Two spin-½ fermions on a ring with a sideways force

Two spin-½ fermions (ħ = m = 1) move in the continuum on a ring of circumference 6, with −3 ≤ x ≤ 3, in the potential v(x) = −2 cos(πx/3). They have the Gaussian repulsion w(r) = exp(−r²) along the chord r = (6/π)|sin(πΔx/6)|. E is the lowest singlet without flux. What does a flux Φ of half a quantum do?

Bounds, including those on w and one-particle levels, are rounded outwards (lower ones down, upper ones up). Tabulated gaps come from the printed numbers.

The lowest one-particle levels are:
Φ | orbital | free wavenumber | energy to first order in v | certified at least
0 | 1 | 0 | 0 + 0 | −1.296
0 | 2, 3 | ±(1/3)π | 0.548 + 0 ± 0 | 0.035, 1.112
0 | 4, 5 | ±(2/3)π | 2.193 + 0 ± 0 | 2.340, 2.557
½ | 1, 2 | ±(1/6)π | 0.137 + 0 ± 1.000 | −1.296, 0.025
Dropping w gives E ≥ −2 × 1.296 = −2.592, and w ≥ w(6/π) ≥ 0.026 raises that to −2.566.

A preliminary trial state gives E ≤ −1.97. Bazley's inequality w ≥ P[P(w + c)⁻¹P]⁻¹P − c holds for any projection P and shift c > 0. If P keeps the orbital products with energy under the cutoff −1.97 + c, all others stay at or above −1.97, and a finite matrix gives the bound. For the orbitals (1,1) alone, ⟨w⟩ ≈ 0.651 would become 1/0.7855 − 0.7 ≈ 0.573 at c = 0.7. The cutoff −1.27 keeps one singlet and gives −2.019. The final trial state's main configurations in the first eight orbitals have these uncertified weights.
orbitals | energy | in that matrix's lowest state | in the final trial state
(1,1) | −2 × 1.296 = −2.592 | 1.0000 | 0.9869
(1,3) | −1.296 + 1.112 = −0.184 | left out | 0.0066
(2,2) | 2 × 0.035 = 0.070 | left out | 0.0054
(1,5) | −1.296 + 2.557 = 1.261 | left out | 0.0004
(2,4) | 0.035 + 2.340 = 2.375 | left out | 0.0003
all others | – | under 0.0005 | 0.0004

Rayleigh–Ritz gives upper bounds, and gaps are relative to w's effect, 0.619.
c | cutoff | states | lower | upper | gap | time
0.7 | −1.27 | 1 | −2.019 | −1.941 | 13% | 20 ms
3 | 1.03 | 4 | −1.9751 | −1.9684 | 1.1% | 20 ms
5 | 3.03 | 10 | −1.9734 | −1.9719 | 0.24% | 20 ms
10 | 8.03 | 27 | −1.972960 | −1.972903 | 0.0092% | 20 ms
30 | 28.03 | 86 | −1.9729478 | −1.9729472 | 9.7×10⁻⁵% | 30 ms
So −1.9729478 ≤ E ≤ −1.9729472. Even without w, the enclosures of the orbital energies would leave a gap of 5.1×10⁻⁷. The trial state has ⟨w⟩ ≈ 0.583 and largest natural occupations 1.9877, 0.0116, 0.0007, under 0.0001.

The same method encloses the other states.
state | bound without w | main orbitals and weight | lower | upper | minus E
lowest triplet at Φ = 0 | −1.261 | (1,2), 99% | −0.9912845 | −0.9912839 | [0.9816627, 0.9816639]
lowest singlet at Φ = ½ | −2.592 | (1,1), 99% | −1.9714535 | −1.9714530 | [0.0014937, 0.0014948]
lowest triplet at Φ = ½ | −1.271 | (1,2), 99% | −1.0041352 | −1.0041346 | [0.9688120, 0.9688132]
The flux raises the ground state by between 0.0014937 and 0.0014948. The ground state is a singlet at both fluxes.

Other repulsions give:
w | ground state at Φ = 0 | at Φ = ½ | shift
0.1 exp(−r²) | singlet [−2.52685, −2.52684] | singlet [−2.52621, −2.52620] | [0.00063, 0.00065]
0.25 exp(−r²) | singlet [−2.43082, −2.43081] | singlet [−2.43009, −2.43008] | [0.00072, 0.00074]
0.5 exp(−r²) | singlet [−2.27390, −2.27389] | singlet [−2.27297, −2.27296] | [0.00092, 0.00094]
1.5 exp(−r²) | singlet [−1.69140, −1.69139] | singlet [−1.68901, −1.68900] | [0.00238, 0.00240]